Sharing the kinetic energy among the terms of the potential 10r + r²

In the continuum in three dimensions, H = −∇² + V(r) (ħ = 1, mass ½), with V(r) = 10r + r². Bound the lowest level E for ℓ = 0, ℓ = 1 and ℓ = 3 by splitting H into two one-term problems. Errors, in brackets, are relative to the kinetic energy.

Bounds are rounded outwards (lower ones down, upper ones up), and the scaled levels ε are rounded down. Errors come from the printed numbers.

Give each term a share x of T = −∇². The lowest level of a sum is at least the sum of the lowest levels, which by scaling are 10^(2/3) x^(1/3) ε for 10r and √x ε for r². Each ε is the level for coefficients of unit size. It depends on λ, where the centrifugal term is (λ² − ¼)/r². For r², ε = 2 + 2λ. Validated node counts bound ε from below in the other cases. The best shares make ⟨T⟩ equal in the pieces' own ground states. Next, λ²/r² can have its own shares y, so that a piece's kinetic part is proportional to x(−d²/dr² − 1/(4r²)) + yλ²/r², and its own λ is λ√(y/x). The best y make the pieces agree on ⟨1/r²⟩ too. Moments are uncertified, as is a piece's slack, which is its energy in the true state minus its lowest level. Errors are measured from the middle of the true level's interval.

For ℓ = 0, λ = 0.5, and the true level has 11.447585 < E < 11.447586, ⟨T⟩ ≈ 4.00 and ⟨1/r²⟩ ≈ 5.72. With ε = 2.3381 and 3, equal shares give 8.614 + 2.121, or E ≥ 10.73 (18%), and ⟨T⟩ ≈ 5.74 and 2.12. Shares 0.859 and 0.141 give 10.31638 + 1.12650, or E ≥ 11.4428 (0.12%), with ⟨T⟩ ≈ 4.00 and 3.99, and ⟨1/r²⟩ ≈ 5.78 and 5.33. With both kinds of share:
term | x | y | own λ | ε | level | ⟨1/r²⟩ | share of slack
10r | 0.85 | 0.878 | 0.50817 | 2.34728 | 10.32059 | 5.71 | 18%
r² | 0.15 | 0.122 | 0.45092 | 2.90184 | 1.12388 | 5.73 | 82%
This sums to E ≥ 11.4444 (0.080%), so y removes 33% of the error. The radial function exp(−½(r/b)²) has ⟨H⟩ ≈ 1.5/b² + 11.2838b + 1.5b². At b = 0.612 that is 4.0049 + 6.9057 + 0.5618, so E ≤ 11.473 (0.64%). The radial function exp(−½(r/b)^1.8) has ⟨H⟩ ≈ 1.2412153/b² + 12.355282b + 1.82293b². At b = 0.557 that is 4.000707 + 6.881892 + 0.565562, so E ≤ 11.44817 (0.015%).

For ℓ = 1, λ = 1.5, and the true level has 16.729929 < E < 16.729930, ⟨T⟩ ≈ 5.93 and ⟨1/r²⟩ ≈ 1.65. With ε = 3.36125 and 5, equal shares give 12.383 + 3.536, or E ≥ 15.91 (14%), and ⟨T⟩ ≈ 8.26 and 3.54. Shares 0.822 and 0.178 give 14.61475 + 2.10950, or E ≥ 16.7242 (0.097%), with ⟨T⟩ ≈ 5.93 and 5.93, and ⟨1/r²⟩ ≈ 1.66 and 1.58. With both kinds of share:
term | x | y | own λ | ε | level | ⟨1/r²⟩
10r | 0.8 | 0.836 | 1.5334 | 3.39263 | 14.61840 | 1.65
r² | 0.2 | 0.164 | 1.3583 | 4.71661 | 2.10933 | 1.65
This sums to E ≥ 16.7277 (0.038%), so y removes 61% of the error. The radial function r exp(−½(r/b)^1.8) has ⟨H⟩ ≈ 1.974843/b² + 16.881922b + 3.176663b². At b = 0.577 that is 5.931724 + 9.740869 + 1.057603, so E ≤ 16.73020 (0.0046%).

For ℓ = 3, λ = 3.5, and the true level has 25.8111751 < E < 25.8111752, ⟨T⟩ ≈ 9.33 and ⟨1/r²⟩ ≈ 0.605. With ε = 5.05092 and 9, equal shares give 18.608 + 6.364, or E ≥ 24.97 (9.0%), and ⟨T⟩ ≈ 12.4 and 6.36. Shares 0.767 and 0.233 give 21.460291 + 4.344307, or E ≥ 25.8045 (0.072%), with ⟨T⟩ ≈ 9.33 and 9.32, and ⟨1/r²⟩ ≈ 0.609 and 0.592. With both kinds of share:
term | x | y | own λ | ε | level | ⟨1/r²⟩
10r | 0.73 | 0.777 | 3.6109 | 5.13598 | 21.46500 | 0.605
r² | 0.27 | 0.223 | 3.1808 | 8.36163 | 4.34483 | 0.605
This sums to E ≥ 25.8098 (0.015%), so y removes 79% of the error. The radial function r³ exp(−½(r/b)^1.8) has ⟨H⟩ ≈ 3.3544073/b² + 23.8588903b + 6.050364b². At b = 0.6 that is 9.3177981 + 14.3153342 + 2.1781310, so E ≤ 25.811264 (0.00095%).